Example 1. Bounding the vertical ionization energy: tetraphosphorus, in 6-31G

Tetraphosphorus (P₄, SMILES P12P3P1P23, with its heavy atoms numbered from the left). Its nuclei are fixed at these points, in Å:
P1 −0.772 0.772 −0.772
P2 0.772 0.772 0.772
P3 0.772 −0.772 −0.772
P4 −0.772 −0.772 0.772
We keep 20 electrons in 32 localized RHF/6-31G orbitals, and freeze 40 core electrons. Filled in Hartree–Fock: 1 = s(P1), 2 = σ(P1–P2), 3 = σ(P1–P3), 4 = σ(P1–P4), 5 = s(P2), 6 = σ(P2–P3), 7 = σ(P2–P4), 8 = s(P3), 9 = σ(P3–P4), 10 = s(P4). Empty: 11 = σ*(P1–P2), 12 = σ*(P1–P3), 13 = σ*(P1–P4), 14 = σ*(P2–P3), 15 = σ*(P2–P4), 16 = σ*(P3–P4). Outer (empty, and beyond the valence shells): 17–20 = s, px, py, pz on P1; 21–24 = s, px, py, pz on P2; 25–28 = s, px, py, pz on P3; 29–32 = s, px, py, pz on P4.

H is the Hamiltonian in these orbitals, defined by its integrals rounded to doubles, and E(20) is its lowest singlet energy with 20 electrons and E(19) its lowest doublet energy with 19, in this finite basis and not the continuum. Energies are in millihartree, measured from the Hartree–Fock energy, rounded to −1362.66443 hartree. Hartree–Fock means the solution that our iterations reach, which need not be the lowest. Bounds are proved, rounding errors included, and other numbers are only computed. The bounds on each energy are rounded outwards, and their sums and differences come from the printed numbers. A solve can stop short of its optimum, usually by under 0.1 millihartree, so two solves of the same program can differ slightly. We want D = E(19) − E(20).

On the diagonal of the Fock matrix, the highest occupied orbitals are σ(P1–P2) at −575, σ(P1–P3) at −575 and σ(P1–P4) at −575, and the lowest empty ones are σ*(P1–P2) at 121, σ*(P1–P3) at 121 and σ*(P1–P4) at 121. For E(19), the part of Hartree–Fock below is played by a low determinant that we get from it by removing 6↓.

A lower bound L comes from a semidefinite program that writes H − L as a sum of squares, plus terms that vanish at this electron number and spin. The P, Q and G conditions supply the squares O†O in which O is a sum of terms a_p a_q (P), of terms a†_p a†_q (Q), or of terms a†_p a_q and a constant (G). The T2′ condition supplies (C + u)†(C + u) + (C + v)(C + v)†, whose three-body parts cancel. Here C is a sum of cubic terms a†_p a_q a_r, and u and v are sums of single annihilators. For a singlet we use the doublet part of T2′, in which C has spin ½, and otherwise its terms that change S_z by ½, in the state with S_z = S. The dual program minimizes the energy over one- and two-electron density matrices that give the vanishing terms a zero mean and no allowed square a negative one. No real state need have these relaxed density matrices. A square's mean is a quadratic form in its coefficients, so each condition says that this form's matrix has no negative eigenvalue. To write it, we normal-order the terms with respect to Hartree–Fock, and count distinct products of spin-orbital operators as orthonormal.

Upper bounds come from selected-CI trial states. For each energy we try two or more choices of orbitals and starting point, suggested by a rough solve with T2′ in full, and keep the most promising.

Errors don't cancel when we bound each energy separately: a lower bound on D needs lower bounds on the energies that it adds and upper bounds on those that it subtracts. We first compute a series of bounds on each energy, from cheap to costly. To see which of them matter for D, we then start from the cheapest and bring in the others one at a time. Each step goes where the slack is, as judged from the bounds already in use. We estimate each energy as its trial state's plus the second-order perturbation correction, and a bound's slack as its distance from that estimate. If a lower bound passes the estimate, we measure the slack from that bound instead. Where a second-order correction has too many terms to sum, we estimate it from a random sample of them. Until the sign of D is proved, we aim to prove the sign of its present estimate. A lower bound is raised by allowing T2′ on more index triples pqr, with any u and v. Occupied means filled or half filled in Hartree–Fock, and outer orbitals are the empty ones beyond the valence shells. We give the lowest eigenvalue of that T2′ matrix at the previous lower bound's relaxed density matrices, in thousandths. A negative eigenvalue is a violation, and any above −0.05 is shown as 0.

We start with the smallest trial states, and the lower bounds from P, Q and G alone:
energy | determinants | in | upper bound | correction | estimate | lower bound
E(20) | 3,000 | localized orbitals | −214.04 | −50.61 | −264.65 | −389.64
E(19) | 2,000 | natural orbitals | 184.11 | −101.17 | 82.94 | −55.77
So D ≥ −55.77 + 214.04 = 158.27 and D ≤ 184.11 + 389.64 = 573.75, and we estimate D ≈ 347.59.

That already proves that removing an electron to leave a doublet costs energy. We go on to narrow the interval.

Step 1. The slack that we can reduce is 124.99 below E(20), 50.61 above E(20), 138.71 below E(19) and 101.17 above E(19).
We take the next lower bound on E(19), which allows T2′ on the 7600 triples with at least two indices occupied, where the lowest eigenvalue is −85.7. Then E(19) ≥ 24.63, which gains 80.40.
So D ≥ 24.63 + 214.04 = 238.67.

Step 2. The slack that we can reduce is 124.99 below E(20), 50.61 above E(20), 58.31 below E(19) and 101.17 above E(19).
We take the next lower bound on E(20), which allows T2′ on the 7600 triples with at least two indices occupied, where the lowest eigenvalue is −51.0. Then E(20) ≥ −325.44, which gains 64.20.
So D ≤ 184.11 + 325.44 = 509.55.

Step 3. The slack that we can reduce is 60.79 below E(20), 50.61 above E(20), 58.31 below E(19) and 101.17 above E(19).
We take the next trial state for E(19), of about 40,000 determinants. Then E(19) ≤ 125.22, which gains 58.89, and the correction of −36.09 makes the estimate 89.13.
So D ≤ 125.22 + 325.44 = 450.66.

Step 4. The slack that we can reduce is 60.79 below E(20), 50.61 above E(20), 64.50 below E(19) and 36.09 above E(19).
We take the next lower bound on E(19), which allows T2′ on the 16384 triples with at most one outer index, where the lowest eigenvalue is −23.7. Then E(19) ≥ 68.59, which gains 43.96.
So D ≥ 68.59 + 214.04 = 282.63.

Step 5. The slack that we can reduce is 60.79 below E(20), 50.61 above E(20), 20.54 below E(19) and 36.09 above E(19).
We take the next lower bound on E(20), which allows T2′ on the 16384 triples with at most one outer index, where the lowest eigenvalue is −16.3. Then E(20) ≥ −289.22, which gains 36.22.
So D ≤ 125.22 + 289.22 = 414.44.

Step 6. The slack that we can reduce is 24.57 below E(20), 50.61 above E(20), 20.54 below E(19) and 36.09 above E(19).
We take the next trial state for E(20), of about 15,000 determinants. Then E(20) ≤ −236.64, which gains 22.60, and the correction of −31.71 makes the estimate −268.35.
So D ≥ 68.59 + 236.64 = 305.23.

Step 7. The slack that we can reduce is 20.87 below E(20), 31.71 above E(20), 20.54 below E(19) and 36.09 above E(19).
We take the next trial state for E(19), of about 400,000 determinants. Then E(19) ≤ 108.82, which gains 16.40, and the correction of −20.35 makes the estimate 88.47.
So D ≤ 108.82 + 289.22 = 398.04.

Step 8. The slack that we can reduce is 20.87 below E(20), 31.71 above E(20), 19.88 below E(19) and 20.35 above E(19).
We take the next trial state for E(20), of about 300,000 determinants. Then E(20) ≤ −257.28, which gains 20.64, and the correction of −13.89 makes the estimate −271.17.
So D ≥ 68.59 + 257.28 = 325.87.

Step 9. The slack that we can reduce is 18.05 below E(20), 13.89 above E(20), 19.88 below E(19) and 20.35 above E(19).
We take the next trial state for E(19), of about 2.5 million determinants. Then E(19) ≤ 99.60, which gains 9.22, and the correction of −9.67 makes the estimate 89.93.
So D ≤ 99.60 + 289.22 = 388.82.

Step 10. The slack that we can reduce is 18.05 below E(20), 13.89 above E(20) and 21.34 below E(19).
We take the next lower bound on E(19), which allows T2′ on all 32768 triples, where the lowest eigenvalue is −4.1. Then E(19) ≥ 79.54, which gains 10.95.
So D ≥ 79.54 + 257.28 = 336.82.

Step 11. The slack that we can reduce is 18.05 below E(20) and 13.89 above E(20).
We take the next lower bound on E(20), which allows T2′ on all 32768 triples, where the lowest eigenvalue is −4.3. Then E(20) ≥ −277.32, which gains 11.90.
So D ≤ 99.60 + 277.32 = 376.92.

Step 12. The slack that we can reduce is 13.89 above E(20).
We take the next trial state for E(20), of about 1.5 million determinants. Then E(20) ≤ −263.76, which gains 6.48, and the correction of −7.53 makes the estimate −271.29.
So D ≥ 79.54 + 263.76 = 343.30.

In the end 343.30 ≤ D ≤ 376.92, which is about 9.34 to 10.26 eV. The estimated slack that remains is 16.42 in the lower bounds and 17.20 in the upper bounds.

From the best trial state for E(20) to that for E(19), the occupations that change most are σ(P2–P3) by −0.32, σ(P1–P4) by −0.31, σ(P1–P2) by −0.08, σ(P1–P3) by −0.08, σ(P2–P4) by −0.08 and σ(P3–P4) by −0.08.

Example 2. Bounding the singlet–triplet gap: tetraphosphorus with its P2–P4 bond stretched to 2.40 Å, in the valence orbitals of 6-31G

The definitions and methods carry over from above, with every symbol now referring to this example.

Tetraphosphorus (P₄, SMILES P12P3P1P23, with its heavy atoms numbered from the left), with its P2–P4 bond stretched from 2.18 to 2.40 Å. Its nuclei are fixed at these points, in Å:
P1 1.086 0 −0.737
P2 0 1.2 0.737
P3 −1.086 0 −0.737
P4 0 −1.2 0.737
We keep 20 electrons in 16 localized RHF/6-31G valence orbitals, freeze 40 core electrons and leave out everything beyond the span of the intrinsic atomic orbitals (built on a minimal ANO-RCC basis). Filled in Hartree–Fock: 1 = s(P1), 2 = σ(P1–P2), 3 = σ(P1–P3), 4 = σ(P1–P4), 5 = s(P2), 6 = σ(P2–P3), 7 = σ(P2–P4), 8 = s(P3), 9 = σ(P3–P4), 10 = s(P4). Empty: 11 = σ*(P1–P2), 12 = σ*(P1–P3), 13 = σ*(P1–P4), 14 = σ*(P2–P3), 15 = σ*(P2–P4), 16 = σ*(P3–P4).

H is the Hamiltonian in these orbitals, defined by its integrals rounded to doubles, and E(singlet) and E(triplet) are its lowest energies at those spins, in this finite basis and not the continuum. Energies are in millihartree, measured from the Hartree–Fock energy, rounded to −1362.66855 hartree. We want D = E(triplet) − E(singlet).

On the diagonal of the Fock matrix, the highest occupied orbitals are σ(P2–P4) at −477, σ(P1–P3) at −579 and σ(P1–P2) at −581, and the lowest empty ones are σ*(P2–P4) at 54, σ*(P1–P2) at 124 and σ*(P1–P3) at 124. For E(triplet), the part of Hartree–Fock below is played by a low determinant that we get from it by removing 7↓ and adding 15↑.

Occupied means filled or half filled in Hartree–Fock.

We start with the smallest trial states, and the lower bounds from P, Q and G alone:
energy | determinants | in | upper bound | correction | estimate | lower bound
E(singlet) | 2,000 | localized orbitals | −168.44 | −11.55 | −179.99 | −226.22
E(triplet) | 988 | natural orbitals | −20.90 | −27.10 | −48.00 | −100.95
So D ≥ −100.95 + 168.44 = 67.49 and D ≤ −20.90 + 226.22 = 205.32, and we estimate D ≈ 131.99.

That already proves that the singlet lies below the triplet. We go on to narrow the interval.

Step 1. The slack that we can reduce is 46.23 below E(singlet), 11.55 above E(singlet), 52.95 below E(triplet) and 27.10 above E(triplet).
We take the next lower bound on E(triplet), which allows T2′ on the 3146 triples with at least two indices occupied, where the lowest eigenvalue is −62.9. Then E(triplet) ≥ −63.19, which gains 37.76.
So D ≥ −63.19 + 168.44 = 105.25.

Step 2. The slack that we can reduce is 46.23 below E(singlet), 11.55 above E(singlet), 15.19 below E(triplet) and 27.10 above E(triplet).
We take the next lower bound on E(singlet), which allows T2′ on the 2800 triples with at least two indices occupied, where the lowest eigenvalue is −41.9. Then E(singlet) ≥ −197.43, which gains 28.79.
So D ≤ −20.90 + 197.43 = 176.53.

Step 3. The slack that we can reduce is 17.44 below E(singlet), 11.55 above E(singlet), 15.19 below E(triplet) and 27.10 above E(triplet).
We take the next trial state for E(triplet), of about 4,900 determinants. Then E(triplet) ≤ −33.00, which gains 12.10, and the correction of −13.47 makes the estimate −46.47.
So D ≤ −33.00 + 197.43 = 164.43.

Step 4. The slack that we can reduce is 17.44 below E(singlet), 11.55 above E(singlet), 16.72 below E(triplet) and 13.47 above E(triplet).
We take the next lower bound on E(singlet), which allows T2′ on the 3520 triples with q or r occupied, where the lowest eigenvalue is −8.5. Then E(singlet) ≥ −189.35, which gains 8.08.
So D ≤ −33.00 + 189.35 = 156.35.

Step 5. The slack that we can reduce is 9.36 below E(singlet), 11.55 above E(singlet), 16.72 below E(triplet) and 13.47 above E(triplet).
We take the next lower bound on E(triplet), which allows T2′ on the 3696 triples with q or r occupied, where the lowest eigenvalue is −13.3. Then E(triplet) ≥ −54.84, which gains 8.35.
So D ≥ −54.84 + 168.44 = 113.60.

Step 6. The slack that we can reduce is 9.36 below E(singlet), 11.55 above E(singlet), 8.37 below E(triplet) and 13.47 above E(triplet).
We take the next trial state for E(triplet), of about 99,000 determinants. Then E(triplet) ≤ −44.06, which gains 11.06, and the correction of −2.26 makes the estimate −46.32.
So D ≤ −44.06 + 189.35 = 145.29.

Step 7. The slack that we can reduce is 9.36 below E(singlet), 11.55 above E(singlet), 8.52 below E(triplet) and 2.26 above E(triplet).
We take the next trial state for E(singlet), of about 20,000 determinants. Then E(singlet) ≤ −177.63, which gains 9.19, and the correction of −3.51 makes the estimate −181.14.
So D ≥ −54.84 + 177.63 = 122.79.

Step 8. The slack that we can reduce is 8.21 below E(singlet), 3.51 above E(singlet), 8.52 below E(triplet) and 2.26 above E(triplet).
We take the next lower bound on E(triplet), which allows T2′ on all 4096 triples, where the lowest eigenvalue is −4.0. Then E(triplet) ≥ −49.37, which gains 5.47.
So D ≥ −49.37 + 177.63 = 128.26.

Step 9. The slack that we can reduce is 8.21 below E(singlet), 3.51 above E(singlet) and 2.26 above E(triplet).
We take the next lower bound on E(singlet), which allows T2′ on all 4096 triples, where the lowest eigenvalue is −5.3. Then E(singlet) ≥ −184.35, which gains 5.00.
So D ≤ −44.06 + 184.35 = 140.29.

Step 10. The slack that we can reduce is 3.51 above E(singlet) and 2.26 above E(triplet).
We take the next trial state for E(singlet), of about 400,000 determinants. Then E(singlet) ≤ −181.25, which gains 3.62, and the correction of −0.39 makes the estimate −181.64.
So D ≥ −49.37 + 181.25 = 131.88.

Step 11. The slack that we can reduce is 0.39 above E(singlet) and 2.26 above E(triplet).
We take the next trial state for E(triplet), of about 2 million determinants. Then E(triplet) ≤ −46.21, which gains 2.15, and the correction of −0.06 makes the estimate −46.27.
So D ≤ −46.21 + 184.35 = 138.14.

Step 12. The slack that we can reduce is 0.39 above E(singlet).
We take the next trial state for E(singlet), of about 1.7 million determinants. Then E(singlet) ≤ −181.59, which gains 0.34, and the correction of −0.09 makes the estimate −181.68.
So D ≥ −49.37 + 181.59 = 132.22.

In the end 132.22 ≤ D ≤ 138.14, which is about 3.60 to 3.76 eV. The estimated slack that remains is 5.77 in the lower bounds and 0.15 in the upper bounds.

From the best trial state for E(singlet) to that for E(triplet), the occupations that change most are σ*(P2–P4) by +0.89 and σ(P2–P4) by −0.66.

Example 3. Bounding the vertical ionization energy: the radical CH₃S (SMILES [CH2]S), in 6-31G

The definitions and methods carry over from above, with every symbol now referring to this example.

The radical CH₃S (SMILES [CH2]S). Its nuclei are fixed at these points, in Å:
C −0.057 0.027 −1.13
S 0.013 −0.088 0.575
H3 0.219 0.944 −1.607
H4 0.034 −0.902 −1.656
H5 −0.122 1.213 0.84
We keep 13 electrons in 22 localized ROHF/6-31G orbitals of the doublet, and freeze 12 core electrons. Filled in Hartree–Fock: 1 = σ(C–S), 2 = σ(C–H3), 3 = σ(C–H4), 4 = sp(S), 5 = p(S), 6 = σ(S–H5). Half filled: 7 = p(C). Empty: 8 = σ*(C–S), 9 = σ*(C–H3), 10 = σ*(C–H4), 11 = σ*(S–H5). Outer (empty, and beyond the valence shells): 12–15 = s, px, py, pz on C; 16–19 = s, px, py, pz on S; 20 = s on H3; 21 = s on H4; 22 = s on H5.

H is the Hamiltonian in these orbitals, defined by its integrals rounded to doubles, and E(13) is its lowest doublet energy with 13 electrons and E(12) its lowest singlet energy with 12, in this finite basis and not the continuum. Energies are in millihartree, measured from the Hartree–Fock energy, rounded to −437.00893 hartree. We want D = E(12) − E(13), and take the singlet for E(12) because small trial states put it below the triplet.

On the diagonal of the Fock matrix, the highest occupied orbitals are p(C)↑ at −362, p(S)↓ at −397 and p(S)↑ at −443, and the lowest empty ones are p(C)↓ at 159, σ*(S–H5)↑ at 358 and σ*(S–H5)↓ at 361. For E(12), the part of Hartree–Fock below is played by a low determinant that we get from it by removing 7↑.

Occupied means filled or half filled in Hartree–Fock, and outer orbitals are the empty ones beyond the valence shells.

We start with the smallest trial states, and the lower bounds from P, Q and G alone:
energy | determinants | in | upper bound | correction | estimate | lower bound
E(13) | 2,000 | localized orbitals | −141.31 | −17.18 | −158.49 | −207.70
E(12) | 999 | natural orbitals | 138.92 | −36.02 | 102.90 | 51.84
So D ≥ 51.84 + 141.31 = 193.15 and D ≤ 138.92 + 207.70 = 346.62, and we estimate D ≈ 261.39.

That already proves that removing an electron to leave a singlet costs energy. We go on to narrow the interval.

Step 1. The slack that we can reduce is 49.21 below E(13), 17.18 above E(13), 51.06 below E(12) and 36.02 above E(12).
We take the next lower bound on E(12), which allows T2′ on the 1944 triples with at least two indices occupied, where the lowest eigenvalue is −18.3. Then E(12) ≥ 77.26, which gains 25.42.
So D ≥ 77.26 + 141.31 = 218.57.

Step 2. The slack that we can reduce is 49.21 below E(13), 17.18 above E(13), 25.64 below E(12) and 36.02 above E(12).
We take the next lower bound on E(13), which allows T2′ on the 2548 triples with at least two indices occupied, where the lowest eigenvalue is −21.9. Then E(13) ≥ −179.74, which gains 27.96.
So D ≤ 138.92 + 179.74 = 318.66.

Step 3. The slack that we can reduce is 21.25 below E(13), 17.18 above E(13), 25.64 below E(12) and 36.02 above E(12).
We take the next trial state for E(12), of about 5,000 determinants. Then E(12) ≤ 114.15, which gains 24.77, and the correction of −12.56 makes the estimate 101.59.
So D ≤ 114.15 + 179.74 = 293.89.

Step 4. The slack that we can reduce is 21.25 below E(13), 17.18 above E(13), 24.33 below E(12) and 12.56 above E(12).
We take the next lower bound on E(12), which allows T2′ on the 5016 triples with q or r occupied, where the lowest eigenvalue is −7.0. Then E(12) ≥ 93.97, which gains 16.71.
So D ≥ 93.97 + 141.31 = 235.28.

Step 5. The slack that we can reduce is 21.25 below E(13), 17.18 above E(13), 7.62 below E(12) and 12.56 above E(12).
We take the next lower bound on E(13), which allows T2′ on the 5698 triples with q or r occupied, where the lowest eigenvalue is −4.7. Then E(13) ≥ −166.50, which gains 13.24.
So D ≤ 114.15 + 166.50 = 280.65.

Step 6. The slack that we can reduce is 8.01 below E(13), 17.18 above E(13), 7.62 below E(12) and 12.56 above E(12).
We take the next trial state for E(13), of about 20,000 determinants. Then E(13) ≤ −154.39, which gains 13.08, and the correction of −4.95 makes the estimate −159.34.
So D ≥ 93.97 + 154.39 = 248.36.

Step 7. The slack that we can reduce is 7.16 below E(13), 4.95 above E(13), 7.62 below E(12) and 12.56 above E(12).
We take the next trial state for E(12), of about 50,000 determinants. Then E(12) ≤ 105.38, which gains 8.77, and the correction of −4.25 makes the estimate 101.13.
So D ≤ 105.38 + 166.50 = 271.88.

Step 8. The slack that we can reduce is 7.16 below E(13), 4.95 above E(13), 7.16 below E(12) and 4.25 above E(12).
We take the next lower bound on E(13), which allows T2′ on all 10648 triples, where the lowest eigenvalue is −2.8. Then E(13) ≥ −160.90, which gains 5.60.
So D ≤ 105.38 + 160.90 = 266.28.

Step 9. The slack that we can reduce is 4.95 above E(13), 7.16 below E(12) and 4.25 above E(12).
We take the next lower bound on E(12), which allows T2′ on all 10648 triples, where the lowest eigenvalue is −4.9. Then E(12) ≥ 99.94, which gains 5.97.
So D ≥ 99.94 + 154.39 = 254.33.

Step 10. The slack that we can reduce is 4.95 above E(13) and 4.25 above E(12).
We take the next trial state for E(13), of about 100,000 determinants. Then E(13) ≤ −157.39, which gains 3.00, and the correction of −2.47 makes the estimate −159.86.
So D ≥ 99.94 + 157.39 = 257.33.

Step 11. The slack that we can reduce is 2.47 above E(13) and 4.25 above E(12).
We take the next trial state for E(12), of about 1 million determinants. Then E(12) ≤ 101.98, which gains 3.40, and the correction of −0.60 makes the estimate 101.38.
So D ≤ 101.98 + 160.90 = 262.88.

Step 12. The slack that we can reduce is 2.47 above E(13).
We take the next trial state for E(13), of about 1 million determinants. Then E(13) ≤ −159.26, which gains 1.87, and the correction of −0.49 makes the estimate −159.75.
So D ≥ 99.94 + 159.26 = 259.20.

Step 13. The slack that we can reduce is 0.49 above E(13).
We take the next trial state for E(13), of about 1.6 million determinants. Then E(13) ≤ −159.44, which gains 0.18, and the correction of −0.34 makes the estimate −159.78.
So D ≥ 99.94 + 159.44 = 259.38.

In the end 259.38 ≤ D ≤ 262.88, which is about 7.06 to 7.15 eV. The estimated slack that remains is 2.56 in the lower bounds and 0.94 in the upper bounds.

From the best trial state for E(13) to that for E(12), the occupations that change most are p(C) by −0.74 and p(S) by −0.24.